Both bounds from the moments of r₁₂: masses 3/2 and 1 with the repulsion e^(−r/2)/(6r)

In the 3D continuum, two particles around a fixed centre have, in scaled units,
H = p₁²/3 + p₂²/2 − 1/r₁ − 1/r₂ + V, with V = e^(−r₁₂/2)/(6r₁₂).
Bound the lowest energy E.

Final and intermediate bounds are rounded outwards (lower ones down, upper ones up), with their terms rounded in the safe direction and Δ down. Gaps come from the printed bounds.

1. The bare state. Without V the ground state is φ = exp(−3r₁/2 − r₂), at −5/4, and the next level is 3/8 higher. That alone gives E ≥ −1.25. Convolving the two clouds gives u = r₁₂ the density −(20.736u − 12.96u²)e^(−2u) + (20.736u + 8.64u²)e^(−3u), so
⟨u⟩ = 1.852, ⟨u²⟩ = 13/3, ⟨u³⟩ = 27491/2250, ⟨u⁴⟩ = 725/18;
⟨ue^(u/2)⟩ = 7.053312, ⟨u²e^(u/2)⟩ = 21.692416, ⟨u³e^(u/2)⟩ ≈ 80.3401, ⟨u⁴e^(u/2)⟩ ≈ 348.064, ⟨u⁵e^(u/2)⟩ ≈ 1727.81;
⟨e^(−u/2)/u⟩ = 12528/30625, ⟨e^(−u/2)⟩ ≈ 0.436887, ⟨ue^(−u/2)⟩ ≈ 0.649181, ⟨u²e^(−u/2)⟩ ≈ 1.22390, ⟨u³e^(−u/2)⟩ ≈ 2.78557.

2. Lower bounds. For any f(u), write ⟨f⟩φ as fφ plus a part orthogonal to φ. A state's overlap with the first is limited by its ⟨V⟩, and with the second by its excitation energy, through Cauchy–Schwarz. So E ≥ −5/4 + Δ whenever 0 < Δ < 3/8 and ⟨f⟩²/Δ ≥ ⟨f²/V⟩ + Var f/(3/8 − Δ).
f = 1 is Bazley's choice: ⟨1/V⟩ ≤ 42.320 allows Δ = 0.02362, so E ≥ −1.22638.
f = 1 − 0.21u: f² = 1 − 0.42u + 0.0441u², ⟨f⟩ ≥ 0.61108, ⟨f²/V⟩ ≤ 8.9130 and Var f ≤ 0.03985. As 0.61108²/0.04134 ≥ 8.9130 + 0.03985/(3/8 − 0.04134), E ≥ −1.20866.
f = 1 − 0.4u + 0.038u²: f² = 1 − 0.8u + 0.236u² − 0.0304u³ + 0.001444u⁴, ⟨f⟩ ≥ 0.42386, ⟨f²/V⟩ ≤ 3.4408 and Var f ≤ 0.04814. As 0.42386²/0.05005 ≥ 3.4408 + 0.04814/(3/8 − 0.05005), E ≥ −1.19995.

3. Upper bounds. The trial state g(u)φ lies ⟨(5/6)g′² + Vg²⟩/⟨g²⟩ above −5/4.
g = 1: E ≤ −5/4 + 0.068180 = −1.18182.
g = 1 + 0.07u: g² = 1 + 0.14u + 0.0049u² and g′² = 0.0049, so E ≤ −5/4 + (0.004084 + 0.078904)/1.2805 ≤ −1.18519.
A quadratic term would gain less than 0.0002 (uncertified).

Result: −1.19995 ≤ E ≤ −1.18519. Relative to the trial energy's rise above step 1, 0.06481, the gaps are 63.6% (constant f), 36.2% (linear f) and 22.8% (quadratic f).

Second case. Two particles around a fixed centre have, in scaled units,
H = p₁²/3 + p₂²/2 − 1/r₁ − 1/r₂ + V, with V = e^(−r₁₂/2)/(10r₁₂).

1. The bare state. As in the last case.

2. Lower bounds. Now E ≥ −5/4 + Δ whenever 0 < Δ < 3/8 and ⟨f⟩²/Δ ≥ ⟨f²/V⟩ + Var f/(3/8 − Δ).
f = 1 is Bazley's choice: ⟨1/V⟩ ≤ 70.534 allows Δ = 0.01417, so E ≥ −1.23583.
f = 1 − 0.21u: f² = 1 − 0.42u + 0.0441u², ⟨f⟩ ≥ 0.61108, ⟨f²/V⟩ ≤ 14.855 and Var f ≤ 0.03985. As 0.61108²/0.02494 ≥ 14.855 + 0.03985/(3/8 − 0.02494), E ≥ −1.22506.
f = 1 − 0.41u + 0.04u²: f² = 1 − 0.82u + 0.2481u² − 0.0328u³ + 0.0016u⁴, ⟨f⟩ ≥ 0.41401, ⟨f²/V⟩ ≤ 5.4591 and Var f ≤ 0.04874. As 0.41401²/0.03060 ≥ 5.4591 + 0.04874/(3/8 − 0.03060), E ≥ −1.2194.

3. Upper bounds. The trial state g(u)φ lies ⟨(5/6)g′² + Vg²⟩/⟨g²⟩ above −5/4.
g = 1: E ≤ −5/4 + 0.040908 ≤ −1.20909.
g = 1 + 0.04u: g² = 1 + 0.08u + 0.0016u² and g′² = 0.0016, so E ≤ −5/4 + (0.001334 + 0.044507)/1.1550 ≤ −1.21031.
A quadratic term would gain less than 0.00007 (uncertified).

Result: −1.2194 ≤ E ≤ −1.21031. Relative to the trial energy's rise above step 1, 0.03969, the gaps are 64.3% (constant f), 37.2% (linear f) and 22.9% (quadratic f).

Third case. Two particles around a fixed centre have, in scaled units,
H = p₁²/3 + p₂²/2 − 1/r₁ − 1/r₂ + V, with V = e^(−r₁₂/2)/(20r₁₂).

1. The bare state. As in the last case.

2. Lower bounds. Now E ≥ −5/4 + Δ whenever 0 < Δ < 3/8 and ⟨f⟩²/Δ ≥ ⟨f²/V⟩ + Var f/(3/8 − Δ).
f = 1 is Bazley's choice: ⟨1/V⟩ ≤ 141.07 allows Δ = 0.00708, so E ≥ −1.24292.
f = 1 − 0.21u: f² = 1 − 0.42u + 0.0441u², ⟨f⟩ ≥ 0.61108, ⟨f²/V⟩ ≤ 29.710 and Var f ≤ 0.03985. As 0.61108²/0.01252 ≥ 29.710 + 0.03985/(3/8 − 0.01252), E ≥ −1.23748.
f = 1 − 0.41u + 0.04u²: f² = 1 − 0.82u + 0.2481u² − 0.0328u³ + 0.0016u⁴, ⟨f⟩ ≥ 0.41401, ⟨f²/V⟩ ≤ 10.919 and Var f ≤ 0.04874. As 0.41401²/0.01550 ≥ 10.919 + 0.04874/(3/8 − 0.01550), E ≥ −1.2345.

3. Upper bounds. The trial state g(u)φ lies ⟨(5/6)g′² + Vg²⟩/⟨g²⟩ above −5/4.
g = 1: E ≤ −5/4 + 0.020454 ≤ −1.22954.
g = 1 + 0.02u: g² = 1 + 0.04u + 0.0004u² and g′² = 0.0004, so E ≤ −5/4 + (0.0003334 + 0.021341)/1.0758 ≤ −1.22985.
A quadratic term would gain less than 0.00004 (uncertified).

Result: −1.2345 ≤ E ≤ −1.22985. Relative to the trial energy's rise above step 1, 0.02015, the gaps are 64.9% (constant f), 37.9% (linear f) and 23.1% (quadratic f).